Relaxation of a shock in a biased exclusion process with up to 2 particles a site

A particle hops from a site with a to a neighbour with b at rate u(a)v(b) times 4/5 to the right and 1/5 to the left, where u(1…2) = 1, 2 and v(0…1) = 1, 4. Detailed balance makes minus the generator similar to a symmetric H = Σhᵢ on the infinite chain. Bound Δ, the infimum of its positive spectrum over finite changes to the empty chain, the full chain and the kink that is empty on the left and full on the right.

All bounds are rounded outwards (lower ones down, upper ones up). The percentage width comes from the printed bounds, as does the percentage after “more than”, which is rounded up.

By occupations, minus the generator has these nonzero blocks on one bond:
01 10: [[1,−1], [−4,4]]/5, eigenvalues 0, 1
02 11 20: [[2,−2,0], [−16,20,−4], [0,−8,8]]/5, characteristic polynomial x(25x² − 150x + 152), eigenvalues 0, (15 − √73)/5, (15 + √73)/5
12 21: [[8,−8], [−32,32]]/5, eigenvalues 0, 8
The largest eigenvalue of any block is at most 8. The slowest blocks on two bonds are
001 010 100: [[1,−1,0], [−4,5,−1], [0,−4,4]]/5, eigenvalues 0, 3/5, 7/5
002 011 020 101 110 200: [[2,−2,0,0,0,0], [−16,21,−4,−1,0,0], [0,−8,10,0,−2,0], [0,−4,0,5,−1,0], [0,0,−16,−4,24,−4], [0,0,0,0,−8,8]]/5, characteristic polynomial x(625x⁵ − 8750x⁴ + 42725x³ − 88000x² + 78852x − 25200), eigenvalues 0, 0.784, 1.17, 1.64, 4.74, …
012 021 102 111 120 201 210: [[9,−8,−1,0,0,0,0], [−32,34,0,−2,0,0,0], [−4,0,6,−2,0,0,0], [0,−16,−16,40,−4,−4,0], [0,0,0,−8,16,0,−8], [0,0,0,−8,0,9,−1], [0,0,0,0,−32,−4,36]]/5, eigenvalues 0, 0.970, 1.32, 1.84, 7.33, …
022 112 121 202 211 220: [[2,−2,0,0,0,0], [−16,28,−8,−4,0,0], [0,−32,40,0,−8,0], [0,−8,0,10,−2,0], [0,0,−32,−16,52,−4], [0,0,0,0,−8,8]]/5, eigenvalues 0, 1.18, 1.61, 3.77, 8.14, …

Upper bounds. A lone particle or hole has the band w(1 − (4/5)cos k), with w = 1 or 8, so Δ ≤ 1/5. A kink's sector has exactly one zero mode, so by min–max the second level of any truncation is at least Δ. The configurations …00122…, …001022…, …002122…, …0010022…, …0011122…, …0022122… give [[9,−1,−8,0,0,0], [−4,7,0,−1,−2,0], [−32,0,42,0,−2,−8], [0,−4,0,7,0,0], [0,−16,−16,0,49,0], [0,0,−32,0,0,42]]/5, whose lowest level is about 0.113 and whose second is at most 1.04. A droplet, a few particles in the empty chain or holes in the full one, has no zero mode, so its first level counts. It is taken up to translation, at k = 0. Keeping more and more configurations:
sector of | configurations kept | Δ ≤ | seconds, including any abandoned larger truncations
…0022… | 5, 19, 147 | 1.99, 0.808, 0.339 | 0.9
…00122… | 6, 22, 164 | 1.04, 0.573, 0.310 | 0.7
…00200… | 3, 5, 9, 15, 31 | 0.670, 0.575, 0.482, 0.433, 0.409 | 0.03
…002100… | 8, 19, 53, 134, 526 | 0.955, 0.828, 0.765, 0.701, 0.630 | 1
…22022… | 3, 5, 9, 15, 31 | 1.35, 1.28, 1.27, 1.27, 1.27 | 0.05
…220122… | 8, 19, 53, 134, 526 | 1.60, 1.49, 1.48, 1.48, 1.48 | 1

Lower bounds. Let εₘ be the least nonzero level of m consecutive terms with open ends. Terms more than 1 apart commute, so their products are ≥ 0, and ‖h‖ ≤ 8. Squaring the block and adding its translates, as Knabe did, then gives Δ ≥ (mεₘ − 8)/(m − 1), which no length below makes positive. More flexibly, a semidefinite program makes Σᵢⱼhᵢhⱼ/(m − |i − j|) − γΣhᵢ/m + Y⊗1 − 1⊗Y ≥ 0 on the block, where Y acts on the excited states of m − 1 terms, within each class of strings that they connect. Over all translates Y cancels and only distant products are missing, so H² ≥ γH and Δ ≥ γ.
m | largest matrix | εₘ ≥ | particles in it | unknowns in Y | γ | seconds
2 | 7 | 3/5 | 1 | 5 | 0.159 | 0.04
3 | 19 | 0.4343 | 1 | 57 | 0.199999 | 0.07
4 | 51 | 0.3527 | 1 | – | not run | 0.02
5 | 141 | 0.3071 | 1 | – | not run | 0.07
6 | 393 | 0.2792 | 1 | – | not run | 0.4

What mattered at m = 3. Each version of that inequality is limited by a worst block state (uncertified), whose products at distance 0, 1, … add up to about the best γ, in units of its energy. With Y = 0 it has 38, 45, 17% of its energy on successive terms, whereas Y forces equal shares.
version | % of its energy in the leading parts of h, by particles n on the bond | products by distance | γ
Y = 0 | n = 2: 66, n = 3: 34 | 3.965, −3.999, 0.0002 | none
no products beyond distance 1 | n = 1: 100 | 1.000, −0.800 | 0.199999
full | n = 1: 100 | 1.000, −0.800, ≈0 | 0.199999

So 0.199999 ≤ Δ ≤ 1/5, a width of under 0.001% of the upper bound. No kink or droplet has a positive level more than 0.00050% below the lower of the lone particle's and hole's bands.